Ground state of 22 particles with the logarithmic repulsion −ln r on an open cylinder

22 identical classical particles lie on the cylinder ρ = 1, 0 ≤ z ≤ 4 (ρ is the distance from the z axis). Each of the 231 pairs adds v = −ln r, with r the straight-line distance. Enclose the lowest energy E₀ over all configurations.

Bounds are rounded outwards (lower ones down, upper ones up). Gaps come from the printed bounds, and shares of the gap are rounded so that they add up.

The tangent in r² at r = 3.24 gives v ≥ −0.67558 − 0.04763r² (rounded outwards). All points lie in a ball of squared radius 5, so Σ_pairs r² ≤ 2420, and E₀ ≥ −271.4. A regular 22-gon at ρ = 1 has the distances 0.285, 0.563, 0.831, 1.081, 1.31, 1.511, 1.683, 1.819, 1.919, 1.98, 2. Unrounded, they give v = 1.2566, 0.57365, 0.18533, −0.078147, −0.26981, −0.41310, −0.52028, −0.59843, −0.65180, −0.68292, −0.69315, so E₀ ≤ −34.

The best of 600 numerical descents (point group D2h), with its particles grouped by place on the meridian, and with distances and energies from the unrounded positions:
particles | ρ | z | azimuths φ (°) | nearest r | Σv within
10 | 1 | 0 | 0 36 71 107 144 180 216 251 287 324 | 0.61 to 0.62 | −11.5118
2 | 1 | 2 | 126 306 | 2 | −0.6931
10 | 1 | 4 | 0 36 71 107 144 180 216 251 287 324 | 0.61 to 0.62 | −11.5118
Pairs between rows add −17.6296 (1 with 2), −144.3635 (1 with 3), −17.6296 (2 with 3). The total, verified and rounded up, gives E₀ ≤ −203.339.

Let K(x, x′) = Σ_m K_m(s, s′) cos m(φ − φ′), s being the place on the meridian. If each K_m is a positive semidefinite form in a few functions of s, then Σ_ij K, with i = j included, is a sum of squares. Subtracting it and sharing the one-body terms among the pairs gives E₀ ≥ 231 min [v − 2K(x, x′) + W(x) + W(x′)] with W = −K(x, x)/21. With functions adapted to the trial configuration above, a semidefinite program picks K at sampled positions, and the minimum is then bounded rigorously on small cells that cover all positions. Its dual, the relaxed optimum, is a pair distribution that no configuration need have. The table gives its (uncertified) particle count and mean z in zones cut midway between the rows above. Gaps are relative to 22a|v′(a)| = 22.0, with a = 0.612 the median nearest distance.
functions for m = 0, 1, … | relaxed optimum | lower bound | gap | seconds
5 3 1 | 10.9 at 0.01, 0.2 at 1.98, 10.9 at 3.99 | −218.0 | 67% | 6.8
6 4 4 2 | 9.59 at ≈0, 2.82 at 2.01, 9.59 at 4 | −208.00 | 21% | 7.6
8 7 6 5 4 | 9.8 at ≈0, 2.4 at 2, 9.8 at 4 | −204.57 | 5.6% | 9.4
11 10 9 8 8 6 4 | 9.63 at ≈0, 2.74 at 2, 9.63 at 4 | −203.691 | 1.6% | 15
13 12 11 11 10 9 7 6 3 | 9.58 at ≈0, 2.84 at 2, 9.58 at 4 | −203.573 | 1.1% | 11

A harmonic costs nothing on a thin ring where its own sum vanishes. On the trial's first row of 10, the unrounded angles give Σ_ij cos m(φ − φ′) = 0, 0.01, 0, 1×10⁻⁵, 0, 8×10⁻⁵, 0, 0.09 for m = 1 to 8. Of the best kernel's gap of 0.234 (with shares from unrounded values), 94% is the trial's Σ_ij K, led by m = 0 (90%) and m = 4 (4%). Passing from sampled positions to whole cells loses 3%, and the rest is pairs above the minimum.

The number n of particles with 1 < z < 3 is 2 in the trial and 2.84 in the best kernel's relaxed optimum. Once n is fixed, pairs with two, one or no particles there can have separate minima. For n = 2 a new kernel gives 1 × (−1.169906) + 40 × (−0.884968) + 190 × (−0.8778) ≥ −203.351. One more kernel is made for n = 0 to 1 together and one for n = 3 to 22 together (32 s in all), and each n takes the best bound from any kernel, the earlier ones included:
n | E, at least
0 | −202.521
1 | −202.923
2 | −203.351
3 | −203.565
4 | −203.442
5 to 22 | −203.328
Bounds above −203.339 rule out all but n = 2 to 4 for a ground state. In all, −203.565 ≤ E₀ ≤ −203.339, a gap of 1.0% against the tangent's 309%.